Casimir bounds for a Heisenberg magnet in a field on a graph of six sites and six bonds

Site i has spin sᵢ and spin vector Sᵢ (ħ = 1). Enclose the lowest eigenvalue E₀ of
  (a) H = S₁·S₂ + S₁·S₃ + 2S₂·S₄ + S₃·S₅ + 2S₄·S₅ + S₄·S₆ − 3Σᵢ Sᵢᶻ, with all spins 1/2
  (b) H = 3S₁·S₂ + 3S₁·S₃ + 2S₂·S₄ + 3S₃·S₅ + 2S₄·S₅ + S₄·S₆ − 6Σᵢ Sᵢᶻ, with spin 5/2 on sites 1, 3, 4 and 6; 1/2 on sites 2 and 5

Bounds are rounded outwards (lower ones down, upper ones up). Percentages come from the rounded numbers as printed.

(a) Giving each term its own lowest eigenvalue, E₀ ≥ −15. Larger blocks can do better, and the addition of angular momenta solves some of them.

If the spins of two groups of sites add up to p ≥ q, the scalar product of their spin vectors is at least −q(p + 1). Two groups of sites whose spins add up to p and q have, at total spin S, a scalar product of at least [S(S+1) − p(p+1) − q(q+1)]/2. When a block's field μ equals one of its allowed values of S, S(S+1)/2 − μS is least there. Allowing single bonds to take shares of the field, write H as the sum of the left sides in
  −S₁ᶻ ≥ −1/2
  −S₃ᶻ ≥ −1/2
  2(−S₅ᶻ) ≥ −1
  2(−S₆ᶻ) ≥ −1
  S₁·S₂ − (S₁ + S₂)ᶻ ≥ (2 − 2·(3/4))/2 − 1 = −3/4
  S₁·S₃ − (S₁ + S₃)ᶻ ≥ −3/4
  2[S₂·S₄ − (S₂ + S₄)ᶻ] ≥ 2[(2 − 2·(3/4))/2 − 1] = −3/2
  S₃·S₅ − (S₃ + S₅)ᶻ ≥ −3/4
  2S₄·S₅ ≥ −2·(1/2)·(3/2) = −3/2
  S₄·S₆ − (S₄ + S₆)ᶻ ≥ −3/4
The shared terms add up: −1 − 1 − 1 = −3 for S₁ᶻ, S₃ᶻ; −2 − 1 = −3 for S₅ᶻ, S₆ᶻ, S₄ᶻ; −1 − 2 = −3 for S₂ᶻ. So E₀ ≥ −9.

Allowing stars (a site with some of its neighbours), write H as the sum of the left sides in
  −S₁ᶻ ≥ −1/2
  −S₃ᶻ ≥ −1/2
  (3/2)(−S₆ᶻ) ≥ −3/4
  S₁·S₂ − (S₁ + S₂)ᶻ ≥ −3/4
  S₁·S₃ − (S₁ + S₃)ᶻ ≥ −3/4
  (1/4)[S₂·S₄ − (S₂ + S₄)ᶻ] ≥ (1/4)[(2 − 2·(3/4))/2 − 1] = −3/16
  S₃·S₅ − (S₃ + S₅)ᶻ ≥ −3/4
  (1/4)[S₄·S₅ − (S₄ + S₅)ᶻ] ≥ −3/16
  (7/12)S₄·(S₂ + S₅) ≥ −(7/12)·(1/2)·2 = −7/12
  (2/3)[S₄·(S₂ + S₅) − (3/2)(S₂ + S₄ + S₅)ᶻ] ≥ (2/3)[(15/4 − 3/4 − 2)/2 − 9/4] = −7/6
  (1/2)[S₄·(S₂ + S₆) − (3/2)(S₂ + S₄ + S₆)ᶻ] ≥ (1/2)[(15/4 − 3/4 − 2)/2 − 9/4] = −7/8
  (1/2)[S₄·(S₅ + S₆) − (3/2)(S₄ + S₅ + S₆)ᶻ] ≥ −7/8
Here −1 − 1 − 1 = −3 for S₁ᶻ, S₃ᶻ; −3/2 − (1/2)·(3/2) − (1/2)·(3/2) = −3 for S₆ᶻ; −1 − 1/4 − (2/3)·(3/2) − (1/2)·(3/2) = −3 for S₂ᶻ, S₅ᶻ; 1/4 + 7/12 + 2/3 + 1/2 = 2 for S₂·S₄, S₄·S₅; −1/4 − 1/4 − (2/3)·(3/2) − (1/2)·(3/2) − (1/2)·(3/2) = −3 for S₄ᶻ; 1/2 + 1/2 = 1 for S₄·S₆. So E₀ ≥ −63/8 = −7.875.

For an upper bound, take the state with
  S₄ and S₂ + S₅ (spin 1) coupled to spin 1/2 up, with scalar product −1 and ⟨S₂ᶻ⟩ = ⟨S₅ᶻ⟩ = 1/3, ⟨S₄ᶻ⟩ = −1/6
  S₁ᶻ = S₃ᶻ = S₆ᶻ = 1/2
In a group of sites at its largest spin p, Sᵢ acts as sᵢ/p times the group's spin, and an inner bond gives sᵢsⱼ. The moments follow from a rule: if spins p and q are coupled to total spin S with Sᶻ = S, the first has the mean z component [S(S+1) + p(p+1) − q(q+1)]/(2S + 2). A bond between separate factors of the state gives ⟨Sᵢᶻ⟩⟨Sⱼᶻ⟩. This gives ⟨H⟩ = (1/2)·(1/3) + (1/2)·(1/2) + 2·(−1/2) + (1/2)·(1/3) + 2·(−1/2) + (−1/6)·(1/2) − 3·2 = −15/2 = −7.5.

Hence −7.875 ≤ E₀ ≤ −7.5, a gap of 5.0% of the trial energy's depth below the spectrum's mean (at 0). Numerically (uncertified) E₀ ≈ −7.5811, so the lower bound has 78% of the slack.

(b) Term by term, E₀ ≥ −237/2.

Allowing single bonds to take shares of the field, write H as the sum of the left sides in
  5(−S₂ᶻ) ≥ −5/2
  6(−S₅ᶻ) ≥ −3
  −S₆ᶻ ≥ −5/2
  3S₁·S₂ ≥ −3·(1/2)·(7/2) = −21/4
  3[S₁·S₃ − 2(S₁ + S₃)ᶻ] ≥ 3[(6 − 2·(35/4))/2 − 4] = −117/4
  (5/3)S₂·S₄ ≥ −(5/3)·(1/2)·(7/2) = −35/12
  (1/3)[S₂·S₄ − 3(S₂ + S₄)ᶻ] ≥ (1/3)[(12 − 3/4 − 35/4)/2 − 9] = −31/12
  3S₃·S₅ ≥ −21/4
  2S₄·S₅ ≥ −2·(1/2)·(7/2) = −7/2
  S₄·S₆ − 5(S₄ + S₆)ᶻ ≥ (30 − 2·(35/4))/2 − 25 = −75/4
Here −5 − (1/3)·3 = −6 for S₂ᶻ; −1 − 1·5 = −6 for S₆ᶻ; −3·2 = −6 for S₁ᶻ, S₃ᶻ; 5/3 + 1/3 = 2 for S₂·S₄; −(1/3)·3 − 1·5 = −6 for S₄ᶻ. So E₀ ≥ −151/2 = −75.5.

Allowing stars, write H as the sum of the left sides in
  (15/11)(−S₆ᶻ) ≥ −75/22
  (9/11)S₁·S₂ ≥ −(9/11)·(1/2)·(7/2) = −63/44
  (3/11)[S₄·S₆ − 5(S₄ + S₆)ᶻ] ≥ (3/11)[(30 − 2·(35/4))/2 − 25] = −225/44
  (29/22)[S₁·(S₂ + S₃) − (3/2)(S₁ + S₂ + S₃)ᶻ] ≥ (29/22)[(15/4 − 35/4 − 12)/2 − 9/4] = −1247/88
  (19/22)S₂·(S₁ + S₄) ≥ −(19/22)·(1/2)·6 = −57/22
  (2/11)[S₃·(S₁ + S₅) − (3/2)(S₁ + S₃ + S₅)ᶻ] ≥ (2/11)[(15/4 − 35/4 − 12)/2 − 9/4] = −43/22
  (3/2)[S₃·(S₁ + S₅) − (5/2)(S₁ + S₃ + S₅)ᶻ] ≥ (3/2)[(35/4 − 35/4 − 12)/2 − 25/4] = −147/8
  (6/11)[S₄·(S₂ + S₅) − (5/2)(S₂ + S₄ + S₅)ᶻ] ≥ (6/11)[(35/4 − 35/4 − 2)/2 − 25/4] = −87/22
  (13/22)[S₄·(S₂ + S₆) − (9/2)(S₂ + S₄ + S₆)ᶻ] ≥ (13/22)[(99/4 − 35/4 − 12)/2 − 81/4] = −949/88
  (3/22)[S₄·(S₅ + S₆) − (9/2)(S₄ + S₅ + S₆)ᶻ] ≥ (3/22)[(99/4 − 35/4 − 12)/2 − 81/4] = −219/88
  (29/22)S₅·(S₃ + S₄) ≥ −(29/22)·(1/2)·6 = −87/22
Here −15/11 − (3/11)·5 − (13/22)·(9/2) − (3/22)·(9/2) = −6 for S₆ᶻ; 9/11 + 29/22 + 19/22 = 3 for S₁·S₂; 3/11 + 13/22 + 3/22 = 1 for S₄·S₆; −(3/11)·5 − (6/11)·(5/2) − (13/22)·(9/2) − (3/22)·(9/2) = −6 for S₄ᶻ; 29/22 + 2/11 + 3/2 = 3 for S₁·S₃; −(29/22)·(3/2) − (2/11)·(3/2) − (3/2)·(5/2) = −6 for S₁ᶻ, S₃ᶻ; −(29/22)·(3/2) − (6/11)·(5/2) − (13/22)·(9/2) = −6 for S₂ᶻ; 19/22 + 6/11 + 13/22 = 2 for S₂·S₄; 2/11 + 3/2 + 29/22 = 3 for S₃·S₅; −(2/11)·(3/2) − (3/2)·(5/2) − (6/11)·(5/2) − (3/22)·(9/2) = −6 for S₅ᶻ; 6/11 + 3/22 + 29/22 = 2 for S₄·S₅. So E₀ ≥ −1501/22 ≥ −68.2273.

For an upper bound, take the state with
  S₂ + S₃ (spin 3) and S₁ + S₅ (spin 3) coupled to spin 1 up, with scalar product −11 and ⟨S₁ᶻ⟩ = ⟨S₃ᶻ⟩ = 5/12, ⟨S₂ᶻ⟩ = ⟨S₅ᶻ⟩ = 1/12
  S₄ᶻ = S₆ᶻ = 5/2
This gives ⟨H⟩ = 3·(−55/36) + 3·(−275/36) + 2·(1/12)·(5/2) + 3·(−55/36) + 2·(5/2)·(1/12) + (5/2)·(5/2) − 6·6 = −61.

Hence −68.2273 ≤ E₀ ≤ −61, a gap of 12% of the trial energy's depth below the spectrum's mean (at 0). Numerically E₀ ≈ −62.4713, so the lower bound has 80% of the slack.